Anticommuting sets for the XY model on two squares that share a corner

Each site has a spin ½ with Pauli matrices X, Y, Z, and a string is a product of these. Enclose the lowest eigenvalue E₀ of
  (a) H = −3X₁X₂ − 3X₁X₃ − 2X₂X₄ − 2X₃X₄ − 2X₄X₅ − 2X₄X₆ − 3X₅X₇ − 3X₆X₇ + 3Y₁Y₂ + 3Y₁Y₃ + Y₂Y₄ + Y₃Y₄ + Y₄Y₅ + Y₄Y₆ + 3Y₅Y₇ + 3Y₆Y₇
  (b) H = −4X₁X₂ − 4X₁X₃ − X₂X₄ − X₃X₄ − X₄X₅ − X₄X₆ − 4X₅X₇ − 4X₆X₇ − Y₁Y₂ − Y₁Y₃ − 2Y₂Y₄ − 2Y₃Y₄ − 2Y₄Y₅ − 2Y₄Y₆ − Y₅Y₇ − Y₆Y₇

Bounds are rounded outwards (lower ones down, upper ones up). Percentages come from the rounded numbers as printed.

(a) Giving each term its own lowest eigenvalue, E₀ ≥ −36. These terms anticommute:
  X₁X₂ with Y₁Y₃, Y₂Y₄
  X₁X₃ with Y₁Y₂, Y₃Y₄
  X₂X₄ with Y₁Y₂, Y₃Y₄, Y₄Y₅, Y₄Y₆
  X₃X₄ with Y₁Y₃, Y₂Y₄, Y₄Y₅, Y₄Y₆
  X₄X₅ with Y₂Y₄, Y₃Y₄, Y₄Y₆, Y₅Y₇
  X₄X₆ with Y₂Y₄, Y₃Y₄, Y₄Y₅, Y₆Y₇
  X₅X₇ with Y₄Y₅, Y₆Y₇
  X₆X₇ with Y₄Y₆, Y₅Y₇
A sum Σ aP of mutually anticommuting strings squares to Σ a², so it is at least −√(Σ a²). Splitting the terms into such groups,
  −3X₁X₂ + 3Y₁Y₃ ≥ −√(9 + 9) = −3√2
  3Y₁Y₂ − 3X₁X₃ ≥ −√(9 + 9) = −3√2
  −2X₂X₄ + Y₃Y₄ ≥ −√(4 + 1) = −√5
  −2X₃X₄ + Y₂Y₄ ≥ −√(4 + 1) = −√5
  −2X₄X₅ + Y₄Y₆ ≥ −√(4 + 1) = −√5
  Y₄Y₅ − 2X₄X₆ ≥ −√(1 + 4) = −√5
  −3X₅X₇ + 3Y₆Y₇ ≥ −√(9 + 9) = −3√2
  −3X₆X₇ + 3Y₅Y₇ ≥ −√(9 + 9) = −3√2
and E₀ ≥ −12√2 − 4√5 ≥ −25.9149.

Putting a = ⟨P⟩ gives Σ⟨P⟩² ≤ 1 on any such set. These inequalities can be added with weights, even where the sets overlap. The weighted sets
  5 × {X₁X₃, Y₁Y₂}
  5 × {X₁X₂, Y₁Y₃}
  1 × {X₂X₄, Y₁Y₂}
  1 × {X₃X₄, Y₁Y₃}
  2 × {X₃X₄, Y₂Y₄}
  2 × {X₄X₅, Y₃Y₄}
  2 × {X₄X₆, Y₄Y₅}
  2 × {X₂X₄, Y₄Y₆}
  1 × {X₄X₅, Y₅Y₇}
  5 × {X₆X₇, Y₅Y₇}
  1 × {X₄X₆, Y₆Y₇}
  5 × {X₅X₇, Y₆Y₇}
add up to 5⟨X₁X₂⟩² + 5⟨X₁X₃⟩² + 3⟨X₂X₄⟩² + 3⟨X₃X₄⟩² + 3⟨X₄X₅⟩² + 3⟨X₄X₆⟩² + 5⟨X₅X₇⟩² + 5⟨X₆X₇⟩² + 6⟨Y₁Y₂⟩² + 6⟨Y₁Y₃⟩² + 2⟨Y₂Y₄⟩² + 2⟨Y₃Y₄⟩² + 2⟨Y₄Y₅⟩² + 2⟨Y₄Y₆⟩² + 6⟨Y₅Y₇⟩² + 6⟨Y₆Y₇⟩² ≤ 32. By Cauchy–Schwarz, with each squared coupling divided by its coefficient in that sum,
  ⟨H⟩² ≤ 32·(9/5 + 9/5 + 4/3 + 4/3 + 4/3 + 4/3 + 9/5 + 9/5 + 9/6 + 9/6 + 1/2 + 1/2 + 1/2 + 1/2 + 9/6 + 9/6) = 9856/15,
so E₀ ≥ −25.6334.

For an upper bound, take these blocks side by side (unnormalized, with Z = 1 on ↑):
  4|↑↑↑⟩ − 3|↑↑↓⟩ − 3|↑↓↑⟩ + |↑↓↓⟩ − |↓↑↑⟩ + 3|↓↑↓⟩ + 3|↓↓↑⟩ − 4|↓↓↓⟩ on sites 1, 2 and 3, with ⟨X₂⟩ = ⟨X₃⟩ = −6/7, ⟨Y₂⟩ = ⟨Y₃⟩ = 0, ⟨X₁X₂⟩ = ⟨X₁X₃⟩ = 6/7, ⟨Y₁Y₂⟩ = ⟨Y₁Y₃⟩ = −18/35
  |↑⟩ − |↓⟩ on site 4, with ⟨X₄⟩ = −1, ⟨Y₄⟩ = 0
  4|↑↑↑⟩ − |↑↑↓⟩ − 3|↑↓↑⟩ + 3|↑↓↓⟩ − 3|↓↑↑⟩ + 3|↓↑↓⟩ + |↓↓↑⟩ − 4|↓↓↓⟩ on sites 5, 6 and 7, with ⟨X₅⟩ = ⟨X₆⟩ = −6/7, ⟨Y₅⟩ = ⟨Y₆⟩ = 0, ⟨X₅X₇⟩ = ⟨X₆X₇⟩ = 6/7, ⟨Y₅Y₇⟩ = ⟨Y₆Y₇⟩ = −18/35
A term's mean is the product of its parts' means in the blocks. This gives ⟨H⟩ = −3·(6/7) − 3·(6/7) − 2·(−6/7)·(−1) − 2·(−6/7)·(−1) − 2·(−1)·(−6/7) − 2·(−1)·(−6/7) − 3·(6/7) − 3·(6/7) + 3·(−18/35) + 3·(−18/35) + 3·(−18/35) + 3·(−18/35) = −816/35 ≤ −23.3142.

Hence −25.6334 ≤ E₀ ≤ −23.3142, a gap of 9.9% of the trial energy's depth below the spectrum's mean (at 0). Numerically (uncertified) E₀ ≈ −23.8465, so the lower bound has 77% of the slack.

(b) Term by term, E₀ ≥ −32. Grouping the terms,
  −4X₁X₂ − 2Y₂Y₄ ≥ −√(16 + 4) = −2√5
  −Y₁Y₂ − X₂X₄ ≥ −√(1 + 1) = −√2
  −4X₁X₃ − 2Y₃Y₄ ≥ −√(16 + 4) = −2√5
  −Y₁Y₃ − X₃X₄ ≥ −√(1 + 1) = −√2
  −X₄X₅ − Y₅Y₇ ≥ −√(1 + 1) = −√2
  −2Y₄Y₅ − 4X₅X₇ ≥ −√(4 + 16) = −2√5
  −X₄X₆ − Y₆Y₇ ≥ −√(1 + 1) = −√2
  −2Y₄Y₆ − 4X₆X₇ ≥ −√(4 + 16) = −2√5
and E₀ ≥ −4√2 − 8√5 ≥ −23.5454.

The weighted sets
  3 × {X₁X₃, Y₁Y₂}
  3 × {X₁X₂, Y₁Y₃}
  4 × {X₁X₂, Y₂Y₄}
  2 × {X₃X₄, Y₂Y₄}
  4 × {X₁X₃, Y₃Y₄}
  2 × {X₄X₅, Y₃Y₄}
  2 × {X₄X₆, Y₄Y₅}
  2 × {X₂X₄, Y₄Y₆}
  4 × {X₅X₇, Y₄Y₅}
  4 × {X₆X₇, Y₄Y₆}
  3 × {X₆X₇, Y₅Y₇}
  3 × {X₅X₇, Y₆Y₇}
add up to 7⟨X₁X₂⟩² + 7⟨X₁X₃⟩² + 2⟨X₂X₄⟩² + 2⟨X₃X₄⟩² + 2⟨X₄X₅⟩² + 2⟨X₄X₆⟩² + 7⟨X₅X₇⟩² + 7⟨X₆X₇⟩² + 3⟨Y₁Y₂⟩² + 3⟨Y₁Y₃⟩² + 6⟨Y₂Y₄⟩² + 6⟨Y₃Y₄⟩² + 6⟨Y₄Y₅⟩² + 6⟨Y₄Y₆⟩² + 3⟨Y₅Y₇⟩² + 3⟨Y₆Y₇⟩² ≤ 36. By Cauchy–Schwarz,
  ⟨H⟩² ≤ 36·(16/7 + 16/7 + 1/2 + 1/2 + 1/2 + 1/2 + 16/7 + 16/7 + 1/3 + 1/3 + 4/6 + 4/6 + 4/6 + 4/6 + 1/3 + 1/3) = 3816/7,
so E₀ ≥ −23.3483.

For an upper bound, start from the uniform mixture with X₁X₂ = X₁X₃ = X₃X₄ = X₄X₅ = X₅X₇ = X₆X₇ = 1. With c = cos θ and s = sin θ, U = exp(iθG/2) has U†PU = cP + i·sPG if P anticommutes with G. Apply U in turn for
  G = Y₄Z₅X₇, c₁ = 24/25, s₁ = −7/25
  G = Y₃Z₄X₅, c₂ = 24/25, s₂ = −7/25
  G = Y₄Z₆X₇, c₃ = 24/25, s₃ = −7/25
  G = X₁Z₂Y₄, c₄ = 24/25, s₄ = −7/25
Only products of the fixed strings have nonzero means in the starting state, so ⟨X₁X₂⟩ = c₄ = 24/25, ⟨X₁X₃⟩ = c₂ = 24/25, ⟨X₂X₄⟩ = c₁c₂c₃ = 13824/15625, ⟨X₃X₄⟩ = c₁c₃c₄ = 13824/15625, ⟨X₄X₅⟩ = c₂c₃c₄ = 13824/15625, ⟨X₄X₆⟩ = c₁c₂c₄ = 13824/15625, ⟨X₅X₇⟩ = c₁ = 24/25, ⟨X₆X₇⟩ = c₃ = 24/25, ⟨Y₁Y₂⟩ = ⟨Y₁Y₃⟩ = ⟨Y₅Y₇⟩ = ⟨Y₆Y₇⟩ = 0, ⟨Y₂Y₄⟩ = −s₄ = 7/25, ⟨Y₃Y₄⟩ = −s₂ = 7/25, ⟨Y₄Y₅⟩ = −s₁ = 7/25, ⟨Y₄Y₆⟩ = −s₃ = 7/25. This gives ⟨H⟩ = −4·(24/25) − 4·(24/25) − 13824/15625 − 13824/15625 − 13824/15625 − 13824/15625 − 4·(24/25) − 4·(24/25) − 2·(7/25) − 2·(7/25) − 2·(7/25) − 2·(7/25) ≤ −21.1389.

Hence −23.3483 ≤ E₀ ≤ −21.1389, a gap of 10% of the trial energy's depth below the spectrum's mean (at 0). Numerically E₀ ≈ −21.8358, so the lower bound has 68% of the slack.